Confining the equilibrium size of ¹T₂ in two electrons on four charges 1/2 (regular tetrahedron)

Two electrons move in the continuum around fixed point charges: X(1), X(2), X(3) and X(4) form a regular tetrahedron of edge R. In atomic units Ĥ = h₁ + h₂ + 1/r₁₂ + C/R, with h = −∇²/2 − (1/2)/r_X(1) − (1/2)/r_X(2) − (1/2)/r_X(3) − (1/2)/r_X(4). Here C/R is the centres' exact repulsion, so C is 6·(1/4)/1 = 1.5. The point group is Td, with X(1) at (0.35, 0.35, 0.35)R, X(2) at (−0.35, −0.35, 0.35)R, X(3) at (0.35, −0.35, −0.35)R and X(4) at (−0.35, 0.35, −0.35)R. E(R) is the lowest level in ¹T₂ (transforming like z). Where is its minimum, with the shape held fixed?

Bounds are rounded outwards (lower ones down, upper ones up), and each chord's constant term comes from its rounded slope. Gaps and percentages come from the printed numbers, and the gaps are rounded up.

At each size, h is replaced by certified lower bounds on its levels, and 1/r₁₂ by the smaller (Q r₁₂ Q)⁻¹ on a set Q of orbital pairs. That is Bazley's lower bound on E, and it also gives a ρ below the next level. A normalized ψ of K correlated Gaussians gives the upper bound λ, with residual r = (Ĥ − λ)ψ. For a shift c that makes Ĥ + c positive, (Ĥ − E)(Ĥ − ρ)/(Ĥ + c) ≥ 0. This weighted form of Temple's inequality puts E within the gap μ(ρ + c)/(ρ − λ) of λ, for a certified μ ≥ ⟨r|(Ĥ + c)⁻¹|r⟩, rounded up far enough to cover the rounding of λ. An uncertified scan with a small basis locates the well and guides the choice of sizes. At R = 3.45, where ρ = −0.318 and c = 1.416:

K | λ | weighted gap
8 | −0.3339 | 0.00529·1.098/0.0159 ≤ 0.3654
16 | −0.3361 | 0.000725·1.098/0.0181 ≤ 0.0440
32 | −0.33646 | 0.000132·1.098/0.01846 ≤ 0.00786
64 | −0.33650 | 2.25×10⁻⁵·1.098/0.01850 ≤ 0.00134
128 | −0.336517 | 3.37×10⁻⁶·1.098/0.018517 ≤ 0.000200

The well's lowest upper bound is U = −0.336517, at R = 3.45. Other sizes, each with its own c, can do with fewer Gaussians where they lie well above that:

R | Bazley | ρ | K | λ | weighted gap | best lower bound L | seconds
1.5 | −0.2027 | −0.174 | 8 | −0.1965 | 0.00617·1.956/0.0225 ≤ 0.5364 | −0.2027 | 17
2.7 | −0.3332 | −0.317 | 128 | −0.329583 | 4.04×10⁻⁶·1.298/0.012583 ≤ 0.000417 | −0.330000 | 78
3.15 | −0.3391 | −0.319 | 128 | −0.335753 | 3.24×10⁻⁶·1.155/0.016753 ≤ 0.000224 | −0.335977 | 81
3.25 | −0.3395 | −0.320 | 128 | −0.336213 | 4.67×10⁻⁶·1.129/0.016213 ≤ 0.000326 | −0.336539 | 74
3.45 | −0.3396 | −0.318 | 128 | −0.336517 | 3.37×10⁻⁶·1.098/0.018517 ≤ 0.000200 | −0.336717 | 92
3.65 | −0.3394 | −0.316 | 128 | −0.336225 | 3.43×10⁻⁶·1.044/0.020225 ≤ 0.000178 | −0.336403 | 84
3.9 | −0.3383 | −0.313 | 128 | −0.335333 | 3.86×10⁻⁶·0.863/0.022333 ≤ 0.000150 | −0.335483 | 79
4.6 | −0.3340 | −0.302 | 128 | −0.331630 | 5.48×10⁻⁶·0.792/0.029630 ≤ 0.000147 | −0.331777 | 76
6.1 | −0.3249 | −0.291 | 16 | −0.3232 | 0.000592·0.704/0.0322 ≤ 0.0130 | −0.3249 | 18
10 | −0.3030 | −0.241 | 8 | −0.30171 | 0.000666·0.749/0.06071 ≤ 0.00822 | −0.3030 | 15
19 | −0.2771 | −0.208 | 8 | −0.27652 | 0.000208·0.854/0.06852 ≤ 0.00260 | −0.2771 | 16

Scaling lengths by R turns R²Ĥ into a kinetic energy plus R times a fixed potential, so R²E is concave and lies above its chords. Between sizes a and b, R²(E − U) is therefore at least its own chord less |U|(R − a)(b − R). Give each size with L > U the reach w = R√((L − U)/|U|), rounded down. By Cauchy–Schwarz, E stays above U between two sizes whose reaches add up to more than the step between them:

R | L − U | w | w + next w, against the step
1.5 | 0.133817 | 0.945 | 1.32 > 1.2
2.7 | 0.006517 | 0.375 | 0.501 > 0.45
3.15 | 0.000540 | 0.126 | —
3.25 | −0.000022 | no reach | —
3.45 | −0.000200 | no reach | —
3.65 | 0.000114 | 0.0671 | 0.2831 > 0.25
3.9 | 0.001034 | 0.216 | 0.761 > 0.7
4.6 | 0.004740 | 0.545 | 1.675 > 1.5
6.1 | 0.011617 | 1.13 | 4.28 > 3.9
10 | 0.033517 | 3.15 | 11.13 > 9
19 | 0.059417 | 7.98 | —

For small R, uniting the centres and dropping the electrons' repulsion (1s², charge 2) gives E ≥ −4 + 1.5/R, which is at least −0.25 up to R = 0.4. Its reach there is 0.202, and 1.147 > 1.1 joins it to R = 1.5. Over R ≤ 19, then, E is lowest between R = 3.15 and 3.65 (±7.4%), which proves a local minimum. The chords there, rounded down to R²E ≥ 3.626555 − 2.209615R, 3.807873 − 2.265405R and 4.167949 − 2.369775R, keep E above −0.33654, −0.33694 and −0.33685, so that minimum is in [−0.33694, −0.336517]. Reaching R = 19 from there costs at least 0.059417. The minimum is between 0.086517 and 0.08694 below separated centres with one 1s electron on a charge 1/2 and one 1s electron on another charge 1/2 (−1/8 − 1/8 = −0.25), a depth known to ±0.24%. Other ways of breaking up, or of changing shape, may lie lower. Bazley's bounds alone first exceed U at R = 2.7 and 4.6, going outwards.